Testing second-order perturbation theory for a quadratic-plus-quartic potential in two dimensions

(a) A particle in two dimensions has H = −∇² + V with V = r⁴ + r² (ħ²/2m = 1). E₀ is its lowest energy. Let C be the energy through second order in P = r⁴. First order is too high and the second-order term is negative, which suggests E₀ ≥ C. Prove or refute this.
(b) E₀ is its lowest energy with angular momentum ℓ = 1. The rest is as in (a).

Bounds are rounded outwards (lower ones down, upper ones up). Gaps and percentages come from the rounded numbers as printed.

(a) The ground state has no node, so work among radial states. Here ∇²ψ = ψ″ + ψ′/r, with weight r.

Without P the state is φ = e^(−r²/2), at energy 2. Averaging over the normalized φ², ⟨rⁿ⁺²⟩/⟨rⁿ⟩ = (n + 2)/2, so ⟨r²⟩ = 1, ⟨r⁴⟩ = 2, ⟨r⁶⟩ = 6 and ⟨r⁸⟩ = 24. Then the first order is ⟨r⁴⟩ = 2. The correction gφ solves −∇²g + 2rg′ = 2 − r⁴, and matching powers gives g = −r⁴/8 − r²/2. The second order is
  ⟨g(P − 2)⟩ = ⟨−r⁸/8 − r⁶/2 + r⁴/4 + r²⟩ = −3 − 3 + 1/2 + 1 = −9/2
so C = 2 + 2 − 9/2 = −1/2 = −0.5.

For real W(r), integrating ‖ψ′ + Wψ‖² by parts gives H = A†A + U, with A = d/dr + W and U = V + div W − W², where div W = W′ + W/r (it is enough to treat ψ that vanish near r = 0). As A†A ≥ 0, E₀ ≥ inf U, and a number lies under U if the difference can be written with no negative term. With W = ar, U = r⁴ + (1 − a²)r² + 2a, and inf U is largest near a = 1.52. For W = 3r/2,
  div W = 3 and W² = 9r²/4
  U = r⁴ − 5r²/4 + 3
  U − 13/5 = r⁴ − 5r²/4 + 2/5 = (r² − 5/8)² + 3/320 ≥ 0
so E₀ ≥ 13/5 = 2.6. That exceeds C, so the claim is true here.

Upper bound. The mean energy of any trial state is at least E₀. The state ψ = e^(−ar²/2) has ⟨rⁿ⁺²⟩/⟨rⁿ⟩ = (n + 2)/(2a), and kinetic energy a. So ⟨H⟩ = a + 2/a² + 1/a, which has a minimum near a = 1.80, and a = 7/4 gives E₀ ≤ 7/4 + 32/49 + 4/7 = 583/196 < 2.9745.

A more flexible state does better. Take ψ = (1 + r²/2)φ with φ = e^(−5r²/4), so that ψ′/φ = −5r³/4 − 3r/2. Averaging over the normalized φ², ⟨rⁿ⁺²⟩/⟨rⁿ⟩ = (n + 2)/5, so ⟨r²⟩ = 2/5, ⟨r⁴⟩ = 8/25, ⟨r⁶⟩ = 48/125 and ⟨r⁸⟩ = 384/625. Then
  norm = ⟨r⁴/4 + r² + 1⟩ = 2/25 + 2/5 + 1 = 37/25
  kinetic = ⟨25r⁶/16 + 15r⁴/4 + 9r²/4⟩ = 3/5 + 6/5 + 9/10 = 27/10
  potential = ⟨r⁸/4 + 5r⁶/4 + 2r⁴ + r²⟩ = 96/625 + 12/25 + 16/25 + 2/5 = 1046/625
and E₀ ≤ (27/10 + 1046/625)/(37/25) = 5467/1850 < 2.9552.

So 2.6000 ≤ E₀ ≤ 2.9552, a gap of 12% of the zero-point energy. Numerically (uncertified) E₀ ≈ 2.95205. On the same scale the lower bound misses it by 12%, and the upper bounds 2.9745 and 2.9552 by 0.76% and 0.11%. C = −0.5 lies below the numerical E₀ by 117% of that scale.

(b) Writing ψ = re^(iθ)f(r) makes f a radial function in 4 dimensions, with ∇²f = f″ + 3f′/r and weight r³.

Without P the state is φ = e^(−r²/2), at energy 4. Averaging over the normalized φ², ⟨rⁿ⁺²⟩/⟨rⁿ⟩ = (n + 4)/2, so ⟨r²⟩ = 2, ⟨r⁴⟩ = 6, ⟨r⁶⟩ = 24 and ⟨r⁸⟩ = 120. Then the first order is ⟨r⁴⟩ = 6. The correction gφ solves −∇²g + 2rg′ = 6 − r⁴, and matching powers gives g = −r⁴/8 − 3r²/4. The second order is
  ⟨g(P − 6)⟩ = ⟨−r⁸/8 − 3r⁶/4 + 3r⁴/4 + 9r²/2⟩ = −15 − 18 + 9/2 + 9 = −39/2
so C = 4 + 6 − 39/2 = −19/2 = −9.5.

For real W(r), integrating ‖f′ + Wf‖² by parts gives H = A†A + U, with A = d/dr + W and U = V + div W − W², where div W = W′ + 3W/r (it is enough to treat f that vanish near r = 0). With W = ar, U = r⁴ + (1 − a²)r² + 4a, and inf U is largest near a = 1.80. For W = 2r,
  div W = 8 and W² = 4r²
  U = r⁴ − 3r² + 8
  U − 23/4 = r⁴ − 3r² + 9/4 = (r² − 3/2)² ≥ 0
so E₀ ≥ 23/4 = 5.75. That exceeds C, so the claim is true here.

Upper bound. The state f = e^(−ar²/2) has ⟨rⁿ⁺²⟩/⟨rⁿ⟩ = (n + 4)/(2a), and kinetic energy 2a. So ⟨H⟩ = 2a + 6/a² + 2/a, which has a minimum near a = 2.00, and a = 2 gives E₀ ≤ 4 + 3/2 + 1 = 13/2 = 6.5.

A more flexible state does better. Take f = (1 + 2r²/3)φ with φ = e^(−4r²/3), so that f′/φ = −16r³/9 − 4r/3. Averaging over the normalized φ², ⟨rⁿ⁺²⟩/⟨rⁿ⟩ = 3(n + 4)/16, so ⟨r²⟩ = 3/4, ⟨r⁴⟩ = 27/32, ⟨r⁶⟩ = 81/64 and ⟨r⁸⟩ = 1215/512. Then
  norm = ⟨4r⁴/9 + 4r²/3 + 1⟩ = 3/8 + 1 + 1 = 19/8
  kinetic = ⟨256r⁶/81 + 128r⁴/27 + 16r²/9⟩ = 4 + 4 + 4/3 = 28/3
  potential = ⟨4r⁸/9 + 16r⁶/9 + 7r⁴/3 + r²⟩ = 135/128 + 9/4 + 63/32 + 3/4 = 771/128
and E₀ ≤ (28/3 + 771/128)/(19/8) = 5897/912 < 6.4661.

So 5.7500 ≤ E₀ ≤ 6.4661, a gap of 11% of the height above the bottom of the well. Numerically (uncertified) E₀ ≈ 6.46291. On the same scale the lower bound misses it by 11%, and the upper bounds 6.5000 and 6.4661 by 0.57% and 0.049%. C = −9.5 lies below the numerical E₀ by 247% of that scale.